Ground-state bootstrap of coupled anharmonic modes

On the whole of ℝ², with ħ = 1, H = ½(p_x² + p_y²) + V and
  V = −x² + 0.1x⁴ + y² + 0.1y⁴ + 0.5x²y + 0.5x²y².
Bound the ground energy E₀ on both sides.

Bounds, including derived ones, are rounded outwards (lower ones down, upper ones up). Widths and growth factors come from the printed numbers.

The ground state is invariant under x → −x. The partial derivatives of V are
  V_x = 0.4x³ + xy² + xy − 2x
  V_y = x²y + 0.4y³ + 0.5x² + 2y
Stationarity, ⟨[H, O]⟩ = 0, gives
  O = xp_x: ⟨p_x²⟩ = 0.4⟨x⁴⟩ + ⟨x²y²⟩ + ⟨x²y⟩ − 2⟨x²⟩
  O = yp_y: ⟨p_y²⟩ = ⟨x²y²⟩ + 0.4⟨y⁴⟩ + 0.5⟨x²y⟩ + 2⟨y²⟩
  O = p_y: ⟨x²y⟩ + 0.4⟨y³⟩ + 0.5⟨x²⟩ + 2⟨y⟩ = 0
So E₀ = ⟨ε⟩, with ε = 0.3x⁴ + 1.5x²y² + 0.3y⁴ + 1.25x²y − 2x² + 2y².

Every state has ⟨O†O⟩ ≥ 0, and the ground state also has ⟨O†[H, O]⟩ ≥ 0, as O cannot lower its energy. For O = ∂_x + W, with a polynomial W, these are ⟨P⟩ ≥ 0 and ⟨N⟩ ≥ 0, where
  P = xV_x + W² − W_x, N = ½V_xx − 2WV_x + 0.5|∇W|², and likewise in the other variables.

From below:
  O = ∂_x + 0.3x + 0.6xy: P₁ = 0.4x⁴ + 1.36x²y² + 1.36x²y − 1.91x² − 0.6y − 0.3
  O = ∂_y + 0.5 + 1.9y − 0.1y²: P₂ = x²y² + 0.41y⁴ + 0.5x²y − 0.38y³ + 5.51y² + 2.1y − 1.65
  ε − 0.5P₁ − 0.5P₂ = 0.1x⁴ + 0.32x²y² + 0.095y⁴ + 0.32x²y + 0.19y³ − 1.045x² − 0.755y² − 0.75y + 0.975
This equals −2.07 + Σ vᵀGv, where the positive pivots of G's Gaussian elimination show that it is a sum of squares:
  v = (y², x², y, 1), G = [0.095, 0.088, 0.095, −0.473; 0.088, 0.1, 0.0803, −0.54495; 0.095, 0.0803, 0.191, −0.375; −0.473, −0.54495, −0.375, 3.045], pivots ≈ 0.095, 0.018, 0.093, 0.042
  v = (xy, x), G = [0.144, 0.0797; 0.0797, 0.0449], pivots ≈ 0.14, 7.9×10⁻⁴
Hence E₀ ≥ −2.07.

From above:
  O = ∂_x + 0.5x: N₃ = −0.4x⁴ − x²y² − x²y + 2.6x² + 0.5y² + 0.5y − 0.875
  O = ∂_y + 2.1y: N₄ = −4.2x²y² − 1.68y⁴ − 2.1x²y + 0.5x² − 7.8y² + 3.205
  −ε − 0.77N₃ − 0.26N₄ + 0.15V_y = 0.008x⁴ + 0.362x²y² + 0.1368y⁴ + 0.216x²y + 0.06y³ − 0.057x² − 0.357y² − 0.085y − 0.15955
This equals −0.46 + Σ vᵀGv:
  v = (y², x², y, 1), G = [0.1368, 0.031, 0.03, −0.19; 0.031, 0.008, 0.008, −0.046; 0.03, 0.008, 0.023, −0.0425; −0.19, −0.046, −0.0425, 0.30045], pivots ≈ 0.14, 9.8×10⁻⁴, 0.015, 0.027
  v = (xy, x), G = [0.3, 0.1; 0.1, 0.035], pivots ≈ 0.30, 0.0017
Hence E₀ ≤ 0.46.

Give weight 1 to x and y and weight 2 to each momentum. Both conditions, for all O up to a total weight, and stationarity, for products of two such O, form a semidefinite program in the moments. Its least and greatest ⟨H⟩ bound E₀, and its duals are checked exactly. The width between the bounds is relative to the zero-point energy, E₀ − min V ≈ 2.30.

constraints | free moments | lower | upper | width | seconds
⟨V⟩ with position moments only | 8 | −2.9781 | none | — | 0.02
weight 2, without ⟨O†[H, O]⟩ ≥ 0 | 7 | −1.92 | none | — | 0.02
weight 2 (8 operators) | 10 | −1.92 | 0.35 | 0.99 | 0.04
weight 3 (16 operators) | 20 | −0.78 | 0.10 | 0.38 | 0.07
weight 4 (30 operators) | 30 | −0.6789 | −0.609 | 0.030 | 0.2
weight 5 (50 operators) | 48 | −0.67413 | −0.6642 | 0.0043 | 0.7
weight 6 (80 operators) | 65 | −0.6737952 | −0.6677 | 0.0027 | 3
weight 7 (120 operators) | 93 | −0.67379200 | −0.673738 | 2.3×10⁻⁵ | 12
weight 8 (175 operators) | 119 | −0.67379199 | −0.67379198 | 4.3×10⁻⁹ | 56

Trial states give E₀ ≤ −0.652 (Hartree product) and E₀ ≤ −0.67379192 (44 oscillator states a variable). The bootstrap's upper bound passes the first at weight 5.

With constraints left out at weight 5, each bound's distance from the opposite end of the best interval, [−0.67379199, −0.67379198], grows by the factor in brackets:

restriction | lower | upper
no O above weight 2 mixes variables | −0.699 (×75) | −0.54 (×14)
⟨O†[H, O]⟩ ≥ 0 only to weight 4, stationarity kept | −0.6789 (×15) | −0.609 (×6.8)
⟨O†O⟩ only to weight 4 | −0.67460 (×2.4) | −0.652 (×2.3)
no O of weight 5 acts on x | −0.6776 (×11) | −0.616 (×6.0)
no O of weight 5 acts on y | −0.6764 (×7.7) | −0.631 (×4.5)

The same constraints bound other means. The further columns are uncertified.

mean of | certified at weight 5 | a loose optimum at weight 2, without ⟨O†[H, O]⟩ ≥ 0 | Hartree product state
y | [−0.3196, −0.3159] | −0.34 | −0.33
x² | [4.405, 4.484] | 5.353 | 4.45
y² | [0.30086, 0.30101] | 0.36 | 0.30
x²y² | [1.321, 1.347] | 0.68 | 1.34
x⁴ | [24.44, 25.01] | 29.94 | 24.67
p_x² | [0.805, 0.865] | 0.051 | 0.84

The loose optimum has ⟨x⁴⟩/⟨x²⟩² = 1.04, while the true ratio is in [1.215, 1.289]. The variance of y is at least 0.198, so the dipole sum rule makes its polarizability at least 4 × 0.198² ≥ 0.156. The harmonic approximation min V + ½Σω, with min V ≈ −2.978 and ω ≈ 2.08, 2.80, gives −0.538, which is provably too high.